An electron in a layer with image forces and a magnetic field: Temple and Lehmann bounds

In effective atomic units, H = −½ d²/dz² + 0.25/z + 0.00125(z − 5)² acts in the 1D continuum region 0 < z < 10, with ψ = 0 on both walls. The 1/z term is the repulsion from an image charge. A magnetic field B = 0.05 lies in the plane of the walls, and the momentum along them centres its parabola at z = 5. Enclose E, the second level.

Bounds, including intermediate ones, are rounded outwards (lower ones down, upper ones up). Gaps and percentages come from the printed numbers.

If E < ρ ≤ E₃, the third level, then (H − E)(H − ρ) ≥ 0. That gives Temple's E ≥ ⟨H⟩ − variance/(ρ − ⟨H⟩) whenever ⟨H⟩ < ρ. Since 0.25/z + 0.03125 − 0.0125z + 0.00125z² ≥ 0.0406, and the third level without it is at least 0.4441, E₃ ≥ 0.4847. Rounding down, take ρ = 0.48.

Put z = 10x and write ψ = f(x). On 0 < x < 1,
  Hf = [−4x f″ + (20 + 25x − 100x² + 100x³)f]/(800x).
The measure is dx, and f needs f(0) = 0 and f(1) = 0. The first four basis functions are
  f₁ = x − x²,  Hf₁ = 7/200 + (1/160)x − (5/32)x² + (1/4)x³ − (1/8)x⁴
  f₂ = x² − x³,  Hf₂ = −1/100 + (11/200)x + (1/160)x² − (5/32)x³ + (1/4)x⁴ − (1/8)x⁵
  f₃ = x³ − x⁴,  Hf₃ = −(3/100)x + (17/200)x² + (1/160)x³ − (5/32)x⁴ + (1/4)x⁵ − (1/8)x⁶
  f₄ = x⁴ − x⁵,  Hf₄ = −(3/50)x² + (1/8)x³ + (1/160)x⁴ − (5/32)x⁵ + (1/4)x⁶ − (1/8)x⁷
i, j | ⟨fᵢ, fⱼ⟩ | ⟨fᵢ, Hfⱼ⟩ | ⟨Hfᵢ, Hfⱼ⟩
1, 1 | 1/30 | 131/33600 | 48929/80640000
1, 2 | 1/60 | 39/22400 | 26189/161280000
2, 2 | 1/105 | 571/504000 | 19813/110880000
1, 3 | 1/105 | 487/504000 | 5897/55440000
2, 3 | 1/168 | 521/672000 | 60881/394240000
3, 3 | 1/252 | 961/1584000 | ≈1.65102077e-4
1, 4 | 1/168 | 409/672000 | 20407/236544000
2, 4 | 1/252 | 6199/11088000 | 1079653/7687680000
3, 4 | 1/360 | 2129/4435200 | ≈1.67160517e-4
4, 4 | 1/495 | 5857/14414400 | 67037/369600000

The 2×2 secular equation 2688000ε² − 1142080ε + 93869 = 0 has roots 0.11140 and 0.31349 (rounded up), so E ≤ 0.31349. Lehmann's vector, which maximizes the Temple bound, is near
  f = f₁ + 3f₂ = x + 2x² − 3x³,
  Hf = 1/200 + (137/800)x − (11/80)x² − (7/32)x³ + (5/8)x⁴ − (3/8)x⁵,
with ⟨H⟩ = 4123/36800 ≈ 0.112038 and variance 0.002007. Subtracting 0.002007/0.3680 ≈ 0.005454 gives E ≥ 0.10658.
The 3×3 secular equation ε³ − 1.059962ε² + 0.2995270ε − 0.02136184 ≈ 0 has roots 0.10912, 0.30150 and 0.64936 (rounded up), so E ≤ 0.30150. Lehmann's vector is near
  f = 2f₁ − 5f₃ = 2x − 2x² − 5x³ + 5x⁴,
  Hf = 7/100 + (13/80)x − (59/80)x² + (15/32)x³ + (17/32)x⁴ − (5/4)x⁵ + (5/8)x⁶,
with ⟨H⟩ = 25363/93280 ≈ 0.272 and variance 0.03132. Subtracting 0.03132/0.208 ≈ 0.151 gives E ≥ 0.121.
The 4×4 secular equation ε⁴ − 2.2010839ε³ + 1.4805189ε² − 0.34544541ε + 0.022770336 ≈ 0 has roots 0.10898, 0.28100, 0.62914 and 1.1820 (rounded up), so E ≤ 0.28100. Lehmann's vector is near
  f = 2f₁ + 10f₂ − 38f₃ + 23f₄ = 2x + 8x² − 48x³ + 61x⁴ − 23x⁵,
  Hf = −3/100 + (681/400)x − (243/50)x² + (63/40)x³ + (1333/160)x⁴ − (459/32)x⁵ + (21/2)x⁶ − (23/8)x⁷,
with ⟨H⟩ ≈ 0.283068 and variance 0.001694. Subtracting 0.001694/0.1969 ≈ 0.008603 gives E ≥ 0.27446.

More polynomials close the gap, which is given relative to Δ = E₃ − E ≈ 0.259:
functions | Ritz upper | Temple with Ritz's vector | Lehmann lower | gap/Δ | seconds
2 | 0.32 | 0.03 | 0.10 | 0.85 | 0.003
3 | 0.31 | 0.11 | 0.12 | 0.73 | 0.003
4 | 0.2810 | 0.2599 | 0.2747 | 0.024 | 0.004
5 | 0.2802 | 0.2704 | 0.2769 | 0.013 | 0.006
7 | 0.279775 | 0.279606 | 0.279720 | 2.1e-4 | 0.009
9 | 0.27977127 | 0.27977019 | 0.27977093 | 1.3e-6 | 0.01
12 | 0.279771252397 | 0.279771252311 | 0.279771252374 | 8.9e-11 | 0.02

The lower bound that each floor gives, with four functions (the last is min Hψ/ψ for a polynomial with two nodes):
floor | ρ | Lehmann
potential's minimum | 0.4847 | 0.27494
local energy | 0.539 | 0.27669
At ρ = 0.48, raising the lower bound from 0.2747 to 0.279771252374 closes 80% of the 4-function gap.

Local-energy bounds on the same level as the outer wall moves:
outer wall's z | lower | upper
7 | 0.51729 | 0.51730
9 | 0.33349 | 0.33350
10 | 0.27977 | 0.27978
13 | 0.18996 | 0.18997